Carrying a lower bound's operators from one geometry to the next: the valence electrons of the sulfonium ion

The sulfonium ion (H₃S⁺, SMILES [SH3+]). Bond lengths in Å: S–H2, S–H3, S–H4 1.36. We keep 8 electrons in 7 localized RHF/6-31G* orbitals, and freeze the other 10. Filled in the mean field: 1 = sp(S), 2 = σ(S–H2), 3 = σ(S–H3), 4 = σ(S–H4). Empty: 5 = σ*(S–H2), 6 = σ*(S–H3), 7 = σ*(S–H4).

Let a_p and b_p remove an up and a down electron from orbital p, and E_pq = a_p†a_q + b_p†b_q. Then H = Σ h_pq E_pq + ½ Σ (pq|rs) (E_pq E_rs − δ_qr E_ps) is defined by these rounded integrals, with h_pq = h_qp and (pq|rs) = (qp|rs) = (rs|pq). Any others are set to zero. That can drop small repulsion integrals. With that and the rounding, this H is only a model of the active space. Energies are in millihartree.
h11 = −3753, h22 = −3852, h33 = −3852, h44 = −3852, h55 = −2995, h66 = −2995, h77 = −2995, h12 = −162, h13 = −162, h14 = −162, h15 = −51, h16 = −51, h17 = −51, h23 = −144, h24 = −144, h25 = −349, h26 = −55, h27 = −55, h34 = −144, h35 = −55, h36 = −349, h37 = −55, h45 = −55, h46 = −55, h47 = −349, h56 = 26, h57 = 26, h67 = 26
(11|11) = 601, (11|22) = 384, (11|33) = 384, (11|44) = 384, (11|55) = 378, (11|66) = 378, (11|77) = 378, (22|22) = 637, (22|33) = 372, (22|44) = 372, (22|55) = 547, (22|66) = 350, (22|77) = 350, (33|33) = 637, (33|44) = 372, (33|55) = 350, (33|66) = 547, (33|77) = 350, (44|44) = 637, (44|55) = 350, (44|66) = 350, (44|77) = 547, (55|55) = 536, (55|66) = 329, (55|77) = 329, (66|66) = 536, (66|77) = 329, (77|77) = 536
(12|12) = 23, (13|13) = 23, (14|14) = 23, (15|15) = 38, (16|16) = 38, (17|17) = 38, (23|23) = 16, (24|24) = 16, (25|25) = 134, (26|26) = 15, (27|27) = 15, (34|34) = 16, (35|35) = 15, (36|36) = 134, (37|37) = 15, (45|45) = 15, (46|46) = 15, (47|47) = 134
(11|12) = 15, (11|13) = 15, (11|14) = 15, (11|25) = 88, (11|36) = 88, (11|47) = 88, (11|56) = −19, (11|57) = −19, (11|67) = −19, (22|12) = 30, (22|15) = 54, (22|23) = 20, (22|24) = 20, (22|25) = −35, (22|26) = 17, (22|27) = 17, (22|35) = 26, (22|36) = 65, (22|45) = 26, (22|47) = 65, (33|13) = 30, (33|16) = 54, (33|23) = 20, (33|25) = 65, (33|26) = 26, (33|34) = 20, (33|35) = 17, (33|36) = −35, (33|37) = 17, (33|46) = 26, (33|47) = 65, (44|14) = 30, (44|17) = 54, (44|24) = 20, (44|25) = 65, (44|27) = 26, (44|34) = 20, (44|36) = 65, (44|37) = 26, (44|45) = 17, (44|46) = 17, (44|47) = −35, (55|15) = 35, (55|25) = −69, (55|35) = 17, (55|36) = 58, (55|45) = 17, (55|47) = 58, (66|16) = 35, (66|25) = 58, (66|26) = 17, (66|36) = −69, (66|46) = 17, (66|47) = 58, (77|17) = 35, (77|25) = 58, (77|27) = 17, (77|36) = 58, (77|37) = 17, (77|47) = −69
(12|15) = 25, (13|16) = 25, (14|17) = 25, (25|36) = 24, (25|47) = 24, (36|47) = 24

E₀ is the lowest energy of this finite-basis H for 8 electrons with total spin 0. ⟨H⟩ is linear in the moments γ_pq = ⟨E_pq⟩ and Γ(pq|rs) = ⟨E_pq E_rs⟩ − δ_qr γ_ps, the spin-free one- and two-electron reduced density matrices (RDMs). As H is real, we can take the state to be real, with γ_pq = γ_qp and Γ(pq|rs) = Γ(rs|pq) = Γ(qp|sr). Minimizing ⟨H⟩ over all values of the moments that meet a chosen set of necessary conditions is a semidefinite program, and gives a lower bound (the variational 2-RDM method, or bootstrap).

Our operators are the excitations E_pq, the triplet excitations M_pq = √6 b_p†a_q, the singlet pairs S_pq = b_q a_p + b_p a_q, the triplet pairs T_pq = √6 a_q a_p, the hole pairs S† and T†, and c_p = √2 a_p and c†. The square roots only clear fractions. Averaging a state over all directions of its spin leaves γ and Γ unchanged, so we always do so, for trial states too. Then γ and Γ determine the averages of our operators' products.

The N-representability conditions that we impose are:
- Sum rules, two for the number of electrons and one for the total spin: Σ γ_pp = 8, Σ_r Γ(pq|rr) = 7γ_pq and Σ_r Γ(pr|rq) = −2γ_pq.
- Box bounds: 0 ≤ γ_pp ≤ 2, 0 ≤ Γ(pp|qq) ≤ 4, and any other γ is within ±1 and Γ within ±2.
- ⟨A†A⟩ ≥ 0 for each single operator A above.
- The square O†O has ⟨O†O⟩ ≥ 0 for every real combination O of the operators in a chosen basis, so that their moment matrix ⟨A†B⟩ is positive semidefinite. It has a block for each type of operator, and the constant 1 counts as type E. Complete blocks give the P (S, T), Q (S†, T†) and G (E, M) conditions.

This H is small enough to diagonalize, so we do that first. To make a trial state, we take the main kets of the exact lowest state, and optimize and round their amplitudes. This trial state, which we don't normalize, gives an upper bound. In its kets, pq creates the singlet pair a_p†b_q† + a_q†b_p†, and pp creates a_p†b_p†.
ψ = 200|11 22 33 44⟩ − 19|11 22 33 77⟩ − 19|11 22 44 66⟩ − 19|11 33 44 55⟩ − 15|15 22 33 44⟩ − 15|16 22 33 44⟩ − 15|17 22 33 44⟩ − 4|11 22 33 47⟩ − 4|11 22 36 44⟩ − 4|11 25 33 44⟩ − 3|22 33 44 55⟩ − 3|22 33 44 66⟩ − 3|22 33 44 77⟩ − 2|11 22 33 55⟩ − 2|11 22 33 66⟩ − 2|11 22 34 66⟩ − 2|11 22 34 77⟩ − 2|11 22 36 47⟩ − 2|11 22 44 55⟩ − 2|11 22 44 77⟩ + 2|11 22 66 77⟩ − 2|11 23 44 55⟩ − 2|11 23 44 66⟩ − 2|11 24 33 55⟩ − 2|11 24 33 77⟩ − 2|11 25 33 47⟩ − 2|11 25 36 44⟩ − 2|11 33 44 66⟩ − 2|11 33 44 77⟩ + 2|11 33 55 77⟩ + 2|11 44 55 66⟩ + |15 22 33 77⟩ + |15 22 44 66⟩ + |16 22 33 77⟩ + |16 33 44 55⟩ + |17 22 44 66⟩ + |17 33 44 55⟩
Its energy is U ≈ −19339.799, and its correlation energy, counted from the determinant of its most occupied natural orbitals, is 44. The orbitals hold 1.97, 1.98, 1.98, 1.98, 0.03, 0.03 and 0.03 electrons. By the gap we mean U minus the lower bound, and by a gain or loss a rise or fall of the lower bound. We also solve with complete blocks beforehand, and use that bound and E₀ to judge our progress and decide when to stop.

We start from the 150 operators that come nearest to annihilating ψ, and add 3 by a quick search that, after each solve, takes the candidate with the highest estimated gain per operator. That gives this basis:
Block E: all but the constant, E11, E22, E33, E44, E51, E53, E54, E61, E62, E63, E64, E71, E72, E73 and E74
Block M: all but M51, M52, M53, M54, M61, M62, M63, M64, M71, M72, M73 and M74
Block S: all but S11, S12, S13, S14, S22, S23, S24, S33, S34 and S44
Block S†: all but S55†, S56†, S57† and S67†
Block T: all but T12, T13, T14, T23, T24 and T34
Block T†: all but T56†, T57† and T67†
Block c: c5, c6, c7
Block c†: c1†, c2†, c3†, c4†
The bound is then −19652.

At each step we look for single operators or small groups that would rule out the current minimizer, and shortlist them, mainly by cheap estimates that use ψ. We try each candidate by solving again, and keep the one that raises the bound most per operator. Those that we show or work through are picked afterwards: the winner, and a sample that favours large gains and violations. Choices are made before rounding, and ties or very near ties are broken arbitrarily. Gains, losses and computed bounds follow from the rounded gaps, so a very small gain or loss shows as zero. Moments, matrix entries, weights and other diagnostics are each rounded from unrounded values, so they can disagree in the last digits, or show as zero when small. Numbers are computed in floating point unless they are called proved. Proved bounds are rounded outwards, and the windows between them come from the printed numbers, as do percentages. By the minimizer we mean the optimal moments, taken near their analytic centre if they aren't unique.

In tables, O combines the new operators, and perhaps some already in the basis, so that its square has a negative average at the minimizer.

Steps 1 and 2, showing only what we keep:
step | gap | add | O | ⟨O†O⟩ | in ψ | gain
1 | 312 | S55† | S11† + S55† + 0.9 S33† | −12 | 3.8 | 159
2 | 153.3 | E63 | E47 + 0.6 E63 | −1.7 | 0.68 | 97.3

The dual solution is a certificate: it writes ⟨H⟩ as the bound plus nonnegative terms, such as weighted squares. A term's slack is its value in ψ, so the slacks add up to the gap and show where the bound, or ψ, falls short. In a tight certificate, an operator's square can therefore have a large weight only if the operator nearly annihilates ψ. A certificate's split into squares isn't unique, so squares that we quote in different places can come from different splits. If a square averages to −v at the minimizer, forcing it up to zero should raise the bound by about kv²/2, where k is its stiffness. A new operator often gains more than that, since it allows other squares too. One extra solve gives the stiffness of every square: 1/k = gᵀ(∇²Φ)⁻¹g, where g is the gradient of that average with respect to the independent moments, and Φ = −μ Σ log det is the interior-point solver's barrier, summed over the blocks and scalar inequalities, at the central path's point with μ = gap/200.

Step 3. The gap is 56.0. We try 30 candidates, and show 8.
Slack in each block or other part of the certificate, leaving out any that rounds to zero: E 14, M 4, S 7, S† 30, T† 1.
Terms with most slack, taking at most one from each block: the square of S17† − 0.91 S44† + 0.81 S15† + 0.81 S16† + … with weight 45 has 13; the square of E47 + 0.52 E25 + 0.52 E36 + 0.41 E14 + … with weight 147 has 10; the square of S55 + S66 + 0.76 S77 − 0.71 S25 + … with weight 17 has 3.4.
The off-diagonal moments that lower the minimizer's energy most, relative to ψ, are Γ(15|22) = −0.64 (−0.28 in ψ; coefficient 108 in ⟨H⟩, counting every term with this moment), Γ(16|33) = −0.64 (−0.28 in ψ; coefficient 108 in ⟨H⟩) and Γ(17|44) = −0.62 (−0.28 in ψ; coefficient 108 in ⟨H⟩).
add | lowest eigenvector of the enlarged matrix | eigenvalue −v | eigenvector's square in ψ | k | kv²/2 | gain
E11 | 0.5 E17 + 0.5 E15 + 0.5 E16 + 0.3 E11 + … | −0.29 | 0.093 | 290 | 12 | 24.3
1 | 0.5 E17 + 0.5 E15 + 0.5 E16 + 0.4 + … | −0.23 | 0.042 | 580 | 15 | 24.3
E33 | 0.5 E17 + 0.5 E16 + 0.5 E15 + 0.3 E33 + … | −0.26 | 0.080 | 350 | 12 | 23.5
E74 | 0.5 E47 + 0.5 E25 + 0.5 E36 + 0.2 E74 + … | −0.064 | 0.038 | 350 | 0.7 | 7.7
M61 | 0.5 M65 + 0.5 M67 − 0.4 M11 + 0.3 M61 + … | −0.43 | 0.21 | 3.4 | 0.3 | 12.3
T12 | 0.6 T25 + 0.5 T26 + 0.5 T27 − 0.3 T12 + … | −0.29 | 0.16 | 81 | 3.4 | 6.3
T14 | 0.6 T47 + 0.5 T45 + 0.5 T46 − 0.3 T14 + … | −0.30 | 0.17 | 46 | 2.1 | 6.8
T56†, T67† | 0.8 T16† − 0.4 T15† − 0.4 T17† − 0.2 T56† + … | −0.33 | 0.14 | 45 | 2.5 | 17.7
We keep E11, which counts the electrons in sp(S). The new certificate has E11 in the square of E15 + E16 + 0.89 E17 + 0.28 E11 + …, with weight 73.

Step 4. The gap is 31.7. We try 30 candidates, and show 8.
Slack by part: E 12.7, M 3.5, S 5.0, S† 9.0, T† 1.5.
Off the diagonal, the energy is lowered most by γ47 = −0.003 (−0.032 in ψ; coefficient −698 in ⟨H⟩), γ25 = −0.011 (−0.032 in ψ; coefficient −698 in ⟨H⟩) and γ36 = −0.011 (−0.032 in ψ; coefficient −698 in ⟨H⟩).
add | eigenvector | −v | in ψ | k | kv²/2 | gain
E51 | 0.7 E15 + 0.4 E55 + 0.4 E56 + 0.1 E51 + … | −0.022 | 0.019 | 36 | <0.1 | 0.9
E74 | 0.6 E47 + 0.5 E25 + 0.5 E36 + 0.2 E74 + … | −0.072 | 0.041 | 130 | 0.3 | 8.9
M71 | 0.6 M17 − 0.5 M75 − 0.5 M76 − 0.1 M71 + … | −0.078 | 0.039 | 4.3 | <0.1 | 1.1
S11 | 0.4 S55 + 0.4 S66 + 0.4 S77 + 0.2 S11 + … | −0.074 | 0.048 | 26 | 0.1 | 2.8
S22 | 0.9 S55 − 0.2 S25 + 0.2 S15 + 0.1 S22 + … | −0.042 | 0.017 | 870 | 0.8 | 2.2
S33 | 0.9 S66 − 0.2 S36 + 0.2 S16 + 0.1 S33 + … | −0.042 | 0.017 | 870 | 0.8 | 2.2
S57† | 0.7 S24† − 0.4 S17† − 0.4 S15† + 0.1 S57† + … | −0.034 | 0.015 | 1.5 | <0.1 | 0.7
T57†, T67† | 0.7 T17† + 0.4 T47† − 0.3 T15† − 0.3 T16† + … | −0.034 | 0.011 | 15 | <0.1 | 1.0
We keep E74, which moves an electron from σ(S–H4) to σ*(S–H4). To see why E47 and E74 go together, note that E47|11 22 33 77⟩ = E74|11 22 33 44⟩. These kets have amplitudes −19 and 200 in ψ, so they cancel in E47 + 0.095 E74. Its square averages to 0.0036 in ψ, against 0.021 for E47 alone. The new certificate has E74 in the square of E47 + 0.46 E25 + 0.46 E36 + 0.16 E74 + …, with weight 163, and its cross terms with E74 supply 52 of the coefficient 134 of Γ(47|47) in ⟨H⟩.

Steps 5 to 8, showing only what we keep:
step | gap | add | O | ⟨O†O⟩ | in ψ | gain
5 | 22.81 | S11 | S55 + S77 + 0.9 S15 + 0.9 S17 + 0.2 S11 | −0.17 | 0.13 | 3.00
6 | 19.81 | S22, S33, S44 | S55 + S66 + 0.1 S22 + 0.1 S33 + 0.04 S44 | −0.086 | 0.011 | 7.43
7 | 12.38 | S56† | S15† − 0.7 S17† − 0.1 S55† − 0.08 S56† + 0.05 S77† | −0.0089 | 0.012 | 0.76
8 | 11.62 | S57† | S15† − 0.7 S16† − 0.1 S57† − 0.08 S55† + 0.05 S66† | −0.010 | 0.011 | 0.95

With 10 operators added, the gap is 10.67. We stop here, and accept this gap against the 3.84 that complete blocks would leave. We try removing each operator in turn, and drop 36 that add little. We keep these, with a gap of 11.47:
Block E: all but the constant, E21, E22, E31, E33, E34, E41, E43, E44, E51, E53, E54, E56, E57, E61, E62, E64, E67, E71, E72 and E73
Block M: all but M22, M26, M27, M51, M52, M53, M54, M61, M62, M63, M64, M71, M72, M73 and M74
Block S: all but S12, S13, S14, S23, S24, S34, S56, S57 and S67
Block S†: all but S67†
Block T†: all but T56†, T57† and T67†

The sum-of-squares certificate for the conditions that we chose, rounded to rational numbers and verified in exact arithmetic, proves E₀ ≥ −19351.27. These are some of its main squares:
weight | operator | slack
227 | E36 + 0.15 E47 + 0.14 E25 + 0.11 E63 + … | 0.5
125 | S44† − 0.4 S47† + 0.16 S14† + 0.12 S77† + … | 0.2
125 | S22† − 0.42 S25† + 0.2 S12† + 0.11 S55† + … | 0.2
122 | S33† − 0.41 S36† + 0.19 S13† + 0.12 S66† + … | 0.2
Note that E36|11 22 44 66⟩ = E63|11 22 33 44⟩. These kets have amplitudes −19 and 200 in ψ, so they cancel in E36 + 0.095 E63. Its square averages to 0.0036 in ψ, against 0.021 for E36 alone.
Note that S44†|11 22 33 77⟩ = S77†|11 22 33 44⟩. These kets have amplitudes −19 and 200 in ψ, so they cancel in S44† + 0.095 S77†. Its square averages to 0.0010 in ψ, against 0.036 for S44† alone.
Note that S22†|11 33 44 55⟩ = S55†|11 22 33 44⟩. These kets have amplitudes −19 and 200 in ψ, so they cancel in S22† + 0.095 S55†. Its square averages to 0.0010 in ψ, against 0.036 for S22† alone.

With the trial state, we have proved −19351.27 ≤ E₀ ≤ −19339.79, a window of 11.48, or 26% of ψ's correlation energy. Our earlier diagonalization gave E₀ ≈ −19341.18, so the lower bound is off by 10.09 and the upper by 1.39.

The next geometry: the valence electrons of the sulfonium ion with its S–H2, S–H3 and S–H4 bonds stretched to 1.80 Å. The orbitals are now 1 = s(S), 2 = σ(S–H2), 3 = σ(S–H3), 4 = σ(S–H4), 5 = σ*(S–H2), 6 = σ*(S–H3), 7 = σ*(S–H4). We number each geometry's orbitals to match the last as well as we can, by their names, integrals and mean-field density, and carry each operator over by those numbers. H now has these integrals:
h11 = −3748, h22 = −3307, h33 = −3306, h44 = −3307, h55 = −2745, h66 = −2744, h77 = −2745, h12 = −182, h13 = −182, h14 = −182, h15 = −53, h16 = −53, h17 = −53, h23 = −85, h24 = −85, h25 = −433, h26 = −17, h27 = −17, h34 = −85, h35 = −17, h36 = −433, h37 = −17, h45 = −17, h46 = −17, h47 = −433, h56 = 8, h57 = 8, h67 = 8
(11|11) = 593, (11|22) = 374, (11|33) = 374, (11|44) = 374, (11|55) = 343, (11|66) = 342, (11|77) = 343, (22|22) = 497, (22|33) = 328, (22|44) = 328, (22|55) = 468, (22|66) = 295, (22|77) = 295, (33|33) = 496, (33|44) = 328, (33|55) = 295, (33|66) = 468, (33|77) = 295, (44|44) = 497, (44|55) = 295, (44|66) = 295, (44|77) = 468, (55|55) = 514, (55|66) = 268, (55|77) = 268, (66|66) = 514, (66|77) = 268, (77|77) = 514
(12|12) = 38, (13|13) = 38, (14|14) = 38, (15|15) = 38, (16|16) = 38, (17|17) = 38, (23|23) = 15, (24|24) = 15, (25|25) = 141, (26|26) = 10, (27|27) = 10, (34|34) = 15, (35|35) = 10, (36|36) = 141, (37|37) = 10, (45|45) = 10, (46|46) = 10, (47|47) = 141
(11|15) = −16, (11|16) = −16, (11|17) = −16, (11|25) = 110, (11|26) = −10, (11|27) = −10, (11|35) = −10, (11|36) = 110, (11|37) = −10, (11|45) = −10, (11|46) = −10, (11|47) = 110, (11|56) = −13, (11|57) = −13, (11|67) = −13, (22|12) = 45, (22|15) = 43, (22|23) = 14, (22|24) = 14, (22|35) = 13, (22|36) = 71, (22|45) = 13, (22|47) = 71, (33|13) = 45, (33|16) = 43, (33|23) = 14, (33|25) = 71, (33|26) = 13, (33|34) = 14, (33|46) = 13, (33|47) = 71, (44|14) = 45, (44|17) = 43, (44|24) = 14, (44|25) = 71, (44|27) = 13, (44|34) = 14, (44|36) = 71, (44|37) = 13, (55|12) = 23, (55|15) = 32, (55|25) = −83, (55|35) = 12, (55|36) = 59, (55|45) = 12, (55|47) = 59, (66|13) = 23, (66|16) = 32, (66|25) = 59, (66|26) = 12, (66|36) = −83, (66|46) = 12, (66|47) = 59, (77|14) = 23, (77|17) = 32, (77|25) = 59, (77|27) = 12, (77|36) = 59, (77|37) = 12, (77|47) = −83
(12|15) = 36, (13|16) = 36, (14|17) = 36, (23|26) = 11, (23|35) = 11, (24|27) = 11, (24|45) = 11, (25|36) = 31, (25|47) = 31, (34|37) = 11, (34|46) = 11, (36|47) = 31

As before, we first diagonalize H, solve with complete blocks, and make a trial state:
ψ = 200|11 22 33 44⟩ − 37|11 22 33 77⟩ − 37|11 22 44 66⟩ − 37|11 33 44 55⟩ + 8|11 22 33 45⟩ + 8|11 22 33 46⟩ + 8|11 22 35 44⟩ + 8|11 22 37 44⟩ + 8|11 26 33 44⟩ + 8|11 27 33 44⟩ − 7|11 22 33 47⟩ − 7|11 22 36 44⟩ − 7|11 25 33 44⟩ + 6|11 22 66 77⟩ + 6|11 33 55 77⟩ + 6|11 44 55 66⟩ − 5|15 22 33 44⟩ − 5|16 22 33 44⟩ − 5|17 22 33 44⟩ − 4|11 22 36 47⟩ − 4|11 25 33 47⟩ − 4|11 25 36 44⟩ − 4|22 33 44 55⟩ − 4|22 33 44 66⟩ − 4|22 33 44 77⟩ − 3|11 22 34 66⟩ − 3|11 22 34 77⟩ − 3|11 23 44 55⟩ − 3|11 23 44 66⟩ − 3|11 24 33 55⟩ − 3|11 24 33 77⟩ − 3|12 33 44 55⟩ − 3|13 22 44 66⟩ − 3|14 22 33 77⟩ − |11 22 33 57⟩ − |11 22 33 67⟩ − |11 22 35 77⟩ − |11 22 44 56⟩ − |11 22 44 67⟩ − |11 22 45 66⟩ + |11 25 36 77⟩ + |11 25 47 66⟩ − |11 26 33 77⟩ − |11 27 44 66⟩ − |11 33 44 56⟩ − |11 33 44 57⟩ − |11 33 46 55⟩ + |11 36 47 55⟩ − |11 37 44 55⟩
Its energy is U ≈ −17243.887, and its correlation energy, counted from its first ket, is 97. The orbitals hold 1.99, 1.92, 1.92, 1.92, 0.08, 0.08 and 0.08 electrons, each rounded separately.

With the same 127 operators, the bound is −17271.71 and the gap is 27.82. This is what removing some of them would lose, for the last H and for this one:
operator | loss before | loss now
E25 | 7.75 | 29.6
E42 | 0.09 | 0.47
M42 | 0.18 | 0.35
M66 | 1.01 | 1.01
S11 | 3.49 | 1.40
S22 | 2.56 | 9.9
S17† | 3.05 | 1.24
S77† | 6.99 | 13.1

Step 1. The gap is 27.82. We try 30 candidates, and show 7.
Terms with most slack: the square of E47 + 0.99 E36 + 0.95 E25 + 0.36 E74 + … with weight 46 has 4.5; the square of S11† + 0.58 S22† + 0.57 S33† + 0.54 S44† + … with weight 39 has 2.3; the square of S55 + 0.86 S66 − 0.86 S25 + 0.85 S77 + … with weight 28 has 1.6.
Off the diagonal, the energy is lowered most by Γ(11|47) = −0.12 (−0.09 in ψ; coefficient 220 in ⟨H⟩), Γ(25|25) = −0.40 (−0.34 in ψ; coefficient 141 in ⟨H⟩) and Γ(11|36) = −0.120 (−0.088 in ψ; coefficient 220 in ⟨H⟩).
add | eigenvector | −v | in ψ | k | kv²/2 | gain
E43 | 0.7 E43 + 0.4 E76 − 0.4 E42 − 0.2 E75 + … | −0.054 | 0.050 | 300 | 0.44 | 0.83
E44 | 0.5 E77 + 0.4 E44 − 0.4 E11 + 0.3 E32 + … | −0.027 | 0.025 | 920 | 0.34 | 0.78
M73 | 0.6 M33 − 0.5 M77 − 0.4 M46 + 0.1 M73 + … | −0.059 | 0.057 | 6.3 | 0.01 | 0.54
S34 | 0.5 S36 + 0.5 S47 + 0.3 S77 − 0.2 S34 + … | −0.035 | 0.044 | 370 | 0.23 | 0.77
S67† | 0.5 S34† + 0.5 S36† + 0.4 S47† + 0.2 S67† + … | −0.044 | 0.028 | 1.4 | <0.01 | 0.79
T56†, T57† | 0.8 T25† − 0.4 T36† − 0.3 T47† − 0.2 T37† + … | −0.083 | 0.041 | 200 | 0.69 | 3.14
T57† | 0.7 T25† − 0.7 T47† − 0.2 T24† − 0.1 T57† + … | −0.049 | 0.033 | 230 | 0.28 | 1.22
We keep T56† and T57†. Note that T25†|11 26 33 44⟩ = T56†|11 22 33 44⟩. These kets have amplitudes 8 and 200 in ψ, so they cancel in T25† − 0.04 T56†. Its square averages to 0.012 in ψ, against 0.020 for T25† alone.

Step 2. The gap is 24.68. We try 30 candidates, and show 6.
Slack by part: E 7.8, M 4.9, S 3.8, S† 6.8, T† 1.4.
add | eigenvector | −v | in ψ | k | kv²/2 | gain
E43 | 0.7 E43 + 0.4 E76 − 0.3 E42 − 0.3 E75 + … | −0.064 | 0.056 | 290 | 0.59 | 0.93
E51 | 0.7 E15 − 0.6 E25 − 0.2 E16 + 0.06 E51 + … | −0.0072 | 0.0081 | 3000 | 0.08 | 0.34
M52 | 0.7 M25 − 0.3 M15 − 0.2 M67 − 0.2 M52 + … | −0.054 | 0.053 | 110 | 0.16 | 0.39
M73 | 0.6 M33 − 0.5 M77 − 0.4 M46 + 0.1 M73 + … | −0.069 | 0.067 | 5.0 | 0.01 | 0.51
S13 | 0.7 S66 + 0.3 S55 − 0.3 S37 − 0.1 S13 + … | −0.017 | 0.044 | 1100 | 0.16 | 0.75
T67† | 0.7 T36† − 0.6 T47† − 0.2 T16† − 0.1 T67† + … | −0.085 | 0.037 | 37 | 0.13 | 2.25
We keep T67†, which puts a triplet pair into σ*(S–H3) and σ*(S–H4). The new certificate has T67† in the square of T36† − 0.92 T47† + 0.24 T16† − 0.11 T67† + …, with weight 29, and its cross terms with T67† supply −20 of the coefficient −34 of γ37 in ⟨H⟩.

With 3 operators added, the gap is 22.43. We stop here, and accept this gap against the 8.48 that complete blocks would leave. We try removing each operator in turn, and drop 12 that add little. We keep these, with a gap of 24.22:
Complete blocks: T†
Block E: all but the constant, E21, E22, E31, E33, E34, E41, E43, E44, E51, E53, E54, E56, E57, E61, E62, E64, E67, E71, E72 and E73
Block M: M11, M21, M23, M24, M25, M32, M33, M34, M35, M36, M42, M43, M44, M45, M47, M55, M56, M57, M65, M66, M67, M75, M76, M77
Block S: all but S12, S13, S14, S23, S24, S34, S35, S45, S56, S57 and S67
Block S†: all but S67†

The sum-of-squares certificate for the conditions that we chose, rounded to rational numbers and verified in exact arithmetic, proves E₀ ≥ −17268.11. These are some of its main squares:
weight | operator | slack
102 | E25 + 0.34 E47 + 0.34 E36 + 0.24 E52 + … | 1.9
89 | E36 + 0.21 E63 + 0.19 E47 − 0.13 E16 + … | 1.1
64 | S77 − 0.9 S47 + 0.31 S17 + 0.17 S44 + … | 1.1
64 | S66 − 0.9 S36 + 0.31 S16 + 0.18 S33 + … | 1.1
Since E25 puts an electron into the nearly full σ(S–H2), it nearly annihilates ψ, and its square averages to only 0.075 there.

With the trial state, we have proved −17268.11 ≤ E₀ ≤ −17243.88, a window of 24.23, or 25% of ψ's correlation energy. Our earlier diagonalization gave E₀ ≈ −17247.21, so the lower bound is off by 20.90 and the upper by 3.33.

Here is a summary, with the gap that each H has if we give it the final basis, or complete blocks:
S–H2 in Å | gap at first | added | dropped | kept | gap then | with the final basis | with complete blocks
1.36 | 312 | 10 | 36 | 127 | 11.47 | 11.20 | 3.84
1.8 | 27.82 | 3 | 12 | 118 | 24.22 | 24.22 | 8.48